A two-dimensional donor in a disc with a magnetic field: Temple and Lehmann bounds

In effective atomic units, H = ½(−i∇ + A)² − 1/r acts in the 2D continuum region r < 10, with ψ = 0 at r = 10. The vector potential A_φ = 0.025r describes a uniform field B = 0.05. States go as e^(imφ). Enclose E, the second level with m = −2. Levels are counted within that sector.

Bounds, including intermediate ones, are rounded outwards (lower ones down, upper ones up). Gaps and percentages come from the printed numbers.

If E < ρ ≤ E₃, the third level, then (H − E)(H − ρ) ≥ 0. That gives Temple's E ≥ ⟨H⟩ − variance/(ρ − ⟨H⟩) whenever ⟨H⟩ < ρ. Here ½(m/r + A_φ)² = 2/r² − 0.05 + 0.0003125r². The terms −0.05 + 0.0003125r² are at least −0.05. Removing the wall at r = 10 lowers every level, to the Coulomb level n = 2 + 5/2 = 9/2, so E₃ ≥ −1²/(2·4.5²) − 0.05 ≥ −0.07470. A share 0.34 of the kinetic energy holds −1/r above its level n = 5/2, −0.08/0.34. The other 0.66 sees the empty cavity, whose third level exceeds 0.6751, so E₃ ≥ 0.66·0.6751 − 0.08/0.34 − 0.05 ≥ 0.1602. The tangent 1/r ≤ (3/2)/r² + 1/6 turns the empty cavity's Bessel order 2 into 1. That function's third positive zero exceeds 10.173, so E₃ ≥ 10.173²/200 − 1/6 − 0.05 ≥ 0.3007. Rounding down, take ρ = 0.3.

Put r = 10x and write the radial function as r² f(x). On 0 < x < 1,
  Hf = [−4x f″ − 20f′ − (80 + 40x − 25x³)f]/(800x).
The measure is x⁵ dx, and f needs f(1) = 0. The first three basis functions are
  f₁ = 1 − x,  Hf₁ = −(3/40)/x + 1/20 + (1/20)x + (1/32)x² − (1/32)x³
  f₂ = x − x²,  Hf₂ = −(1/40)/x − 1/25 + (1/20)x + (1/20)x² + (1/32)x³ − (1/32)x⁴
  f₃ = x² − x³,  Hf₃ = −3/50 + (1/200)x + (1/20)x² + (1/20)x³ + (1/32)x⁴ − (1/32)x⁵
i, j | ⟨fᵢ, fⱼ⟩ | ⟨fᵢ, Hfⱼ⟩ | ⟨Hfᵢ, Hfⱼ⟩
1, 1 | 1/168 | −19/57600 | 3769/39424000
1, 2 | 1/252 | −1/7392 | 95377/1048320000
2, 2 | 1/360 | −3/246400 | 41611/419328000
1, 3 | 1/360 | −31/739200 | 21459/232960000
2, 3 | 1/495 | 107/2402400 | 628601/5765760000
3, 3 | 1/660 | 1103/13104000 | 888733/7096320000

The 2×2 secular equation 7744000ε² − 835120ε − 140499 = 0 has roots −0.091166 and 0.19901 (rounded up), so E ≤ 0.19901. Lehmann's vector, which maximizes the Temple bound, is near
  f = 2f₁ − f₂ = 2 − 3x + x²,
  Hf = −(1/8)/x + 7/50 + (1/20)x + (1/80)x² − (3/32)x³ + (1/32)x⁴,
with ⟨H⟩ = −1753/23760 ≈ −0.07378 and variance 0.005543. Subtracting 0.005543/0.3738 ≈ 0.01483 gives E ≥ −0.0887.
The 3×3 secular equation ε³ − 0.640522ε² − 0.0115504ε + 0.00588441 ≈ 0 has roots −0.097463, 0.093712 and 0.64428 (rounded up), so E ≤ 0.093712. Lehmann's vector is near
  f = 8f₁ − 21f₂ + 12f₃ = 8 − 29x + 33x² − 12x³,
  Hf = −(3/40)/x + 13/25 − (59/100)x − (1/5)x² − (49/160)x³ + (33/32)x⁴ − (3/8)x⁵,
with ⟨H⟩ = 85837/858000 ≈ 0.1000 and variance 0.003974. Subtracting 0.003974/0.2 ≈ 0.0199 gives E ≥ 0.0801.

More polynomials close the gap, which is given relative to Δ = E₃ − E ≈ 0.293:
functions | Ritz upper | Temple with Ritz's vector | Lehmann lower | gap/Δ | seconds
2 | 0.20 | −0.97 | −0.09 | 0.99 | 0.004
3 | 0.094 | 0.041 | 0.081 | 0.044 | 0.003
4 | 0.08843 | 0.08813 | 0.08815 | 9.6e-4 | 0.01
5 | 0.08841 | 0.08786 | 0.08821 | 6.8e-4 | 0.007
7 | 0.08837617 | 0.08837534 | 0.08837581 | 1.2e-6 | 0.01
9 | 0.08837615020 | 0.08837614982 | 0.08837615003 | 5.8e-10 | 0.02

The lower bound that each floor gives, with three functions (the last is min Hψ/ψ for a polynomial with two nodes):
floor | ρ | Lehmann
free atom | −0.0747 | no bound
shared kinetic energy | 0.1602 | 0.0444
inverse-square tangent | 0.3007 | 0.0818
local energy | 0.381 | 0.0868
At ρ = 0.3, raising the lower bound from 0.081 to 0.08837615003 closes 57% of the 3-function gap.

Local-energy bounds on the same level as the outer wall moves:
outer wall's r | lower | upper
7 | 0.35821 | 0.35822
9 | 0.14512 | 0.14513
10 | 0.08837 | 0.08838
13 | 0.00223 | 0.00224